Bounds on the strength of the ²B₁ → ²A₂ line of the phenothiazine radical cation

The phenothiazine radical cation, C₁₂H₉NS⁺, has the SMILES c1ccc2c(c1)Nc1ccccc1S2 when neutral, whose order numbers its heavy atoms. It is held planar, with these (y, z) in Å and their images under y → −y: C1 (3.64, −0.71), C2 (3.77, 0.70), C3 (2.63, 1.49), C4 (1.35, 0.92), C5 (1.24, −0.50), C6 (2.39, −1.30), N7 (0, −1.10), S14 (0, 1.97). Hydrogens lie on the outer bisectors, with C–H = 1.09 Å and N–H = 1.01 Å. Ĥ is the Coulomb Hamiltonian of 15 π electrons (88 more are frozen) in 10 orbitals: π₁² π₂² π₃² π₄² π₅² π₆² π₇² π₈¹ of Hartree–Fock (ROHF) in 6-31G, and the lowest 2 of the 6 virtual π combinations closest to the STO-3G space. Its rounded integrals define a finite-basis problem, not the continuum one. Energies are in mEh, with totals counted from E(ROHF) = −911.166 Eh. The spin-averaged Fock levels are π₁ −772 (35% on N7), π₂ −673, π₃ −650 (34% on S14), π₄ −584, π₅ −514 (17% each on C6 and C9), π₆ −493 (16% each on C11 and C2), π₇ −464, π₈ −312 (26% on S14), π₉ 24 (16% each on C5 and C8) and π₁₀ 68 (17% each on C12 and C3). Percentages are uncertified weights of orbitals on atoms and, below, of vectors in excitations i → a of the ROHF determinant (only the largest are listed). The active orbitals are then relaxed to minimize the mean energy of the two states below (CASSCF), and keep their names.

ψ₀ is the lowest of 1650 ²B₁ states and ψ₁ the lowest of 1650 ²A₂ states (in C₂v), ω above it. Bound T = |⟨ψ₁|Σy|ψ₀⟩|, with the sum over electrons, in bohr, and this component's oscillator strength f = ⅔ωT² (ω in Eh), given sharp floors under the next level of each symmetry. The trial pairs φ₀, φ₁ start from the determinant with ROHF's occupations and its best combination of single excitations (rank 0/1), and are improved by the Ritz method in their Krylov spaces. Bounds are rounded outwards. Widths are taken from the printed bounds; other table entries, intermediate steps and diagnostics use unrounded values.

As an exception, the bounds on f come from the printed ones on T and ω. The sines s₀ and s₁ and the margin e are rounded up, and the percentage after “at least” down.

ψ₁ is 87% π₆ → π₈. The second levels, rounded down and proved by untimed Cholesky factorizations, are β = 52 for ²B₁ (93% π₇ → π₈) and 95 for ²A₂ (89% π₅ → π₈). Filling the highest eigenvalues of y in these orbitals, 6.72, 5.1, 3.19, 1.1, 0.8, −0.8, −1.1 and −3.19, with 15 electrons gives ‖Σy‖ ≤ 26.9.

A trial state with mean energy E and spread σ is within an angle tan θ ≤ σ/(β − E) of its target; call the resulting sines s₀ and s₁. Let t = |⟨φ₁|Σy|φ₀⟩|, and let Δ_j = √(‖Σy φ_j‖² − t²) be the size of whatever else the operator makes of φ_j. Splitting each ψ along and across its φ, Cauchy–Schwarz puts T within e = s₁Δ₀ + s₀Δ₁ + s₀s₁‖Σy‖ of t cos θ₀ cos θ₁.

At Krylov 8, tan θ₀ ≤ 3.634/(52 + 27.03) and tan θ₁ ≤ 3.768/(95 − 79.13), so s₀ = 0.0460 and s₁ = 0.232. There t = 2.108, Δ₀ = 4.05 (54% π₇ → π₉ and 20% π₈ → π₁₀) and Δ₁ = 4.97 (38% π₄ → π₈ and 20% π₆ π₇ → π₈ π₉). So e = 0.232×4.05 + 0.0460×4.97 + 0.0460×0.232×26.9 ≈ 1.5, and T lies between 0.9719×2.108 − e and 2.108 + e, in [0.5, 3.6]. Temple's corrections σ²/(β − E) are 0.167 and 0.895, which put ω in [105.2, 106.4] about E₁ − E₀ = 106.16.
trial pair | dimensions | ms | t | Δ₀ | Δ₁ | s₀ | s₁ | T | ω | f
rank 0/1 | 1/21 | 1 | 2.288 | 4.32 | 5.31 | no bound, as E > β | – | – | – | –
Krylov 2 | 2/2 | 11 | 2.204 | 4.19 | 5.16 | 0.592 | 0.976 | [0, 25] | [−122, 147] | ≤ 62
Krylov 4 | 4/4 | 26 | 2.104 | 4.06 | 5.00 | 0.195 | 0.737 | [0, 10.0] | [88, 110] | [0, 7.4]
Krylov 6 | 6/6 | 41 | 2.091 | 4.04 | 4.97 | 0.0888 | 0.434 | [0, 5.4] | [102.5, 106.9] | [0, 2.1]
Krylov 8 | 8/8 | 55 | 2.108 | 4.05 | 4.97 | 0.0460 | 0.232 | [0.5, 3.6] | [105.2, 106.4] | [0.01, 0.92]
Krylov 12 | 12/12 | 84 | 2.126 | 4.05 | 4.95 | 0.0181 | 0.0796 | [1.66, 2.58] | [106.06, 106.19] | [0.19, 0.48]
Krylov 16 | 16/16 | 110 | 2.113 | 4.06 | 4.95 | 0.00390 | 0.0488 | [1.88, 2.34] | [106.121, 106.161] | [0.25, 0.39]
Krylov 24 | 24/24 | 160 | 2.114 | 4.05 | 4.95 | 3.07×10⁻⁵ | 0.0268 | [2.00, 2.23] | [106.144, 106.157] | [0.283, 0.352]

At Krylov 24, 99.8% of e comes from the upper state's angle alone; the upper state is 16 below its β, and the lower one 79. T's interval, of first order in the errors, is 11% of its middle wide, while ω's, of second order, is 0.012%. This space has no diffuse or outer correlating orbitals, so the real line can lie far from the model's. The starting pair gives f = 0.366, at least 3.9% too high.